Casimir bounds for Cr₁₀Ni₄ as a triakis octahedron

Sites 1, 3, 9, 11 are Ni²⁺ (s = 1); sites 2, 4…8, 10, 12, 13, 14 are Cr³⁺ (s = 3/2). H = Σ J Sᵢ·Sⱼ over 36 bonds (model values, cm⁻¹):
J = 20 on 1–2, 1–12, 3–4, 3–6, 6–9, 8–9, 10–11, 11–12
J = 6 on 2–4, 2–8, 2–12, 2–14, 4–5, 4–6, 4–10, 5–6, 6–7, 6–8, 7–8, 8–10, 10–12, 10–13, 12–13, 12–14
J = 4 on 2–6, 2–7, 4–12, 4–13, 5–10, 6–10, 8–12, 8–14
J = −4 on 1–4, 2–3, 8–11, 9–10
Bound E₀, the lowest of its 8.5×10⁷ energies, by splitting H into solvable pieces.

Bounds, including those in the coupled state's steps, are rounded outwards (lower ones down, upper ones up). Gaps, the slack and its shares come from the printed numbers.

If H is a sum of pieces, E₀ is at least the sum of their lowest eigenvalues. S(A) sums the spins on the sites A, so S(A)² = Σ s(s+1) + 2Σ Sᵢ·Sⱼ. Two such spins of sizes a and b, coupled to c (written a ⊗ b → c), have S(A)·S(B) = [c(c+1) − a(a+1) − b(b+1)]/2. Images are under the 4 symmetries generated by (1 3)(2 4)(5 14)(6 12)(7 13)(8 10)(9 11) and (1 9)(2 8)(3 11)(4 10)(5 13)(6 12)(7 14).

Minimizing each bond, E₀ ≥ −8×20×1×(3/2 + 1) − 4×4×1×(3/2) − 16×6×(3/2)×(3/2 + 1) − 8×4×(3/2)×(3/2 + 1) = −904. That would need S₆·S(2,3,4,5,7,8,9,10) = −6×3.75 − 2×2.5 = −27.5, below its minimum −18.

A star is a site with some of its neighbours. A linear program shares the couplings among stars:
  S₂·S(1,4,7,8,12,14) ≥ −(3/2)×(17/2 + 1) = −14.25; likewise S₄·S(2,3,5,6,10,13), S₈·S(2,6,7,9,10,14) and S₁₀·S(4,5,8,11,12,13)
  2 S₂·S(1,4,6,7,14) ≥ −2×(3/2)×(7 + 1) = −24; likewise S₄·S(2,3,5,12,13), S₈·S(7,9,10,12,14) and S₁₀·S(5,6,8,11,13)
  2 S₂·S(1,6,8,12,14) ≥ −2×(3/2)×(7 + 1) = −24; likewise S₄·S(3,5,6,10,12), S₈·S(2,6,7,9,12) and S₁₀·S(4,6,11,12,13)
  3 S₆·S(3,4,5,7,9) ≥ −3×(3/2)×(13/2 + 1) = −33.75; likewise S₆·S(3,5,7,8,9), S₁₂·S(1,2,11,13,14) and S₁₂·S(1,10,11,13,14)
  S₂·S(1,7,14) ≥ −(3/2)×(4 + 1) = −7.5; likewise S₄·S(3,5,13), S₈·S(7,9,14) and S₁₀·S(5,11,13)
  14 S₁·S(2,12) ≥ −14×1×(3 + 1) = −56; likewise S₃·S(4,6), S₉·S(6,8) and S₁₁·S(10,12)
  −4 S₁·S₄ ≥ −4×1×(3/2) = −6; likewise S₂·S₃, S₈·S₁₁ and S₉·S₁₀
Pairs in several pieces get their full J: 14 + 2×2 + 2×1 = 20 on 1–2; 14 + 2×3 = 20 on 1–12; 2×2 + 2×1 = 6 on 2–4, 2–8, 2–14; 2×2 = 4 on 2–6; 2 + 2×1 = 4 on 2–7; 3 + 2 + 1 = 6 on 2–12; 2×3 = 6 on 5–6 (and pairs equivalent by symmetry). So E₀ ≥ −4×14.25 − 4×24 − 4×24 − 4×33.75 − 4×7.5 − 4×56 − 4×6 = −662. No weights do better: ⟨Sᵢ·Sⱼ⟩ = −1.75 on 1–2; 1.5 on 1–4; −2.25 on 1–12, 2–4, 2–6, 2–7, 2–8, 2–12, 5–6; −3.5 on 2–14 (and images) obeys all such inequalities at this energy. But it makes S(2,6,7,8)² = 15 + 2×(−5×2.25 − 3.5) = −14.5, below its minimum 0.

Adding triangles and tetrahedra:
  0.5 S(1,2,4,12)² ≥ 0.5×(1/2)×(3/2) = 0.375; likewise S(2,3,4,6)², S(6,8,9,10)² and S(8,10,11,12)²
  S₂·S(1,4,7) ≥ −(3/2)×(4 + 1) = −7.5; likewise S₄·S(2,3,13), S₈·S(9,10,14) and S₁₀·S(5,8,11)
  S₂·S(1,4,14) ≥ −(3/2)×(4 + 1) = −7.5; likewise S₄·S(2,3,5), S₈·S(7,9,10) and S₁₀·S(8,11,13)
  1.5 S(2,6,7,8)² ≥ 0; likewise S(2,8,12,14)², S(4,5,6,10)² and S(4,10,12,13)²
  S₆·S(3,5,9) ≥ −(3/2)×(7/2 + 1) = −6.75; likewise S₆·S(3,7,9), S₁₂·S(1,11,13) and S₁₂·S(1,11,14)
  17 S₁·S(2,12) ≥ −17×1×(3 + 1) = −68; likewise S₃·S(4,6), S₉·S(6,8) and S₁₁·S(10,12)
  S(2,12,14)² ≥ (1/2)×(3/2) = 0.75; likewise S(4,5,6)², S(6,7,8)² and S(10,12,13)²
  −5 S₁·S₄ ≥ −5×1×(3/2) = −7.5; likewise S₂·S₃, S₈·S₁₁ and S₉·S₁₀
Pairs in several pieces get their full J: 17 + 3×1 = 20 on 1–2, 1–12; 1 − 5 = −4 on 1–4; 6×1 = 6 on 2–4; 3 + 1 = 4 on 2–6, 2–7; 2×3 = 6 on 2–8; 3 + 2 + 1 = 6 on 2–12, 2–14, 5–6 (and pairs equivalent by symmetry). Subtract the squares' s(s+1) terms, 2×2 + 42×3.75 = 161.5. So E₀ ≥ 4×0.375 − 4×7.5 − 4×7.5 − 4×6.75 − 4×68 + 4×0.75 − 4×7.5 − 161.5 = −546. Bicliques such as S(2,4)·S(1,3,6,12) gain nothing.

Any state's mean energy bounds E₀ from above. A collinear state with 2, 3, 5, 7, 9, 10, 12 down frustrates 2–7, 2–12, 4–6, 4–13, 5–10, 6–8, 8–14, 10–12 and gives −8×30 − 12×13.5 − 4×9 − 4×6 + 4×9 + 4×13.5 = −372. In a coupled state Sᵢ acts as gᵢS(A) (projection theorem), with g = 1 at first. Joining A to B adds the energy K times the product S(A)·S(B), where K = Σ J gᵢgⱼ over the bonds between them:
  Align S(4,14) to 3: g = 1/2.
  Align S(6,8) to 3: g = 1/2, inner bonds 6×2.25 = 13.5.
  Align S(7,10,12) to 9/2: g = 1/3, inner bonds 6×2.25 = 13.5.
  S(6,8) with S₉, 3 ⊗ 1 → 2: product (6 − 12 − 2)/2 = −4, K = 2×20×(1/2) = 20, energy −80; g scales by (12 − 4)/6 = 4/3 and −1/3.
  S(7,10,12) with S₁₁, 9/2 ⊗ 1 → 7/2: product (15.75 − 24.75 − 2)/2 = −5.5, K = 2×20×(1/3) = 40/3, energy −220/3; g scales by (24.75 − 5.5)/15.75 = 11/9 and −2/9.
  S₅ with S(7,10,11,12), 3/2 ⊗ 7/2 → 5: product (30 − 3.75 − 15.75)/2 = 5.25, K = 4×(11/27) = 44/27, energy 77/9; g scales by (3.75 + 5.25)/30 = 3/10 and 7/10.
  S(5,7,10,11,12) with S₁₃, 5 ⊗ 3/2 → 7/2: product (15.75 − 30 − 3.75)/2 = −9, K = 2×6×(77/270) = 154/45, energy −30.8; g scales by (30 − 9)/15.75 = 4/3 and −1/3.
  S₂ with S(5,7,10,11,12,13), 3/2 ⊗ 7/2 → 5: product (30 − 3.75 − 15.75)/2 = 5.25, K = 4×(154/405) + 6×(154/405) = 308/81, energy 539/27; g scales by (3.75 + 5.25)/30 = 3/10 and 7/10.
  S₁ with S(2,5,7,10,11,12,13), 1 ⊗ 5 → 4: product (20 − 2 − 30)/2 = −6, K = 20×(3/10) + 20×(539/2025) = 4586/405, energy −9172/135; g scales by (2 − 6)/20 = −1/5 and 6/5.
  S(4,14) with S(6,8,9), 3 ⊗ 2 → 5: product (30 − 12 − 6)/2 = 6, K = 6×(1/2)×(2/3) + 4×(1/2)×(2/3) = 10/3, energy 20; g scales by (12 + 6)/30 = 3/5 and 2/5.
  S(1,2,5,7,10,11,12,13) with S₃, 4 ⊗ 1 → 5: product (30 − 20 − 2)/2 = 4, K = −4×(9/25) = −1.44, energy −5.76; g scales by (20 + 4)/30 = 4/5 and 1/5.
  S(1,2,3,5,7,10,11,12,13) with S(4,6,8,9,14), 5 ⊗ 5 → 0: product (0 − 30 − 30)/2 = −30, K > 8.1917, energy < −245.75.
So E₀ ≤ 2×13.5 − 80 − 220/3 + 77/9 − 30.8 + 539/27 − 9172/135 + 20 − 5.76 − 245.75 < −428.06, with S = 0.

method | certified E₀ | relative gap to −453.72
36 bonds | ≥ −904.00 | 99.2%
+ 1514 stars | ≥ −662.00 | 46%
+ 40 triangles and tetrahedra | ≥ −546.00 | 20%
+ 150 bicliques | ≥ −546.00 | 20%
+ mixtures of S(A)², S(B)², S(A)·S(B) on pairs, ≤ 6 connected sites, stars or bicliques (1 s) | ≥ −482.01 | 6.2%
SDP, ⟨O†O⟩ ≥ 0 for O linear in the spins (28 moments, <0.1 s) | ≥ −662.00 | 46%
SDP, O quadratic (1127 moments, 2 s) | ≥ −455.86 | 0.47%
collinear | ≤ −372.00 | 18%
coupled | ≤ −428.06 | 5.7%
matrix-product state (80 multiplets kept, S = 0, 2 s) | ≤ −453.72 | 0

Uncertified ⟨Sᵢ·Sⱼ⟩, averaged over images, in the matrix-product state (coupled state in brackets): −1.97 (−1.86) on 1–2, 1.33 (1.25) on 1–4, −1.83 (−1.76) on 1–12, −2.40 (−2.32) on 2–4, −2.02 (−2.17) on 2–6, 1.87 (2.04) on 2–7, −2.02 (−2.30) on 2–8, 2.08 (2.12) on 2–12, −2.71 (−2.41) on 2–14, −2.41 (−2.27) on 5–6. The last split's slack, −453.72 + 546 = 92.28, divides among its pieces by how far their means in that state (from unrounded correlations) exceed their minima:
piece | mean | minimum | share with images
1.5 S(2,6,7,8)² | 6.8 | 0 | 29%
S₂·S(1,4,7) | −2.5 | −7.5 | 22%
S(2,12,14)² | 5.15 | 0.75 | 19%
17 S₁·S(2,12) | −64.6 | −68 | 15%
0.5 S(1,2,4,12)² | 1.8 | 0.375 | 6%
−5 S₁·S₄ | −6.63 | −7.5 | 4%
S₆·S(3,5,9) | −6.07 | −6.75 | 3%
S₂·S(1,4,14) | −7.09 | −7.5 | 2%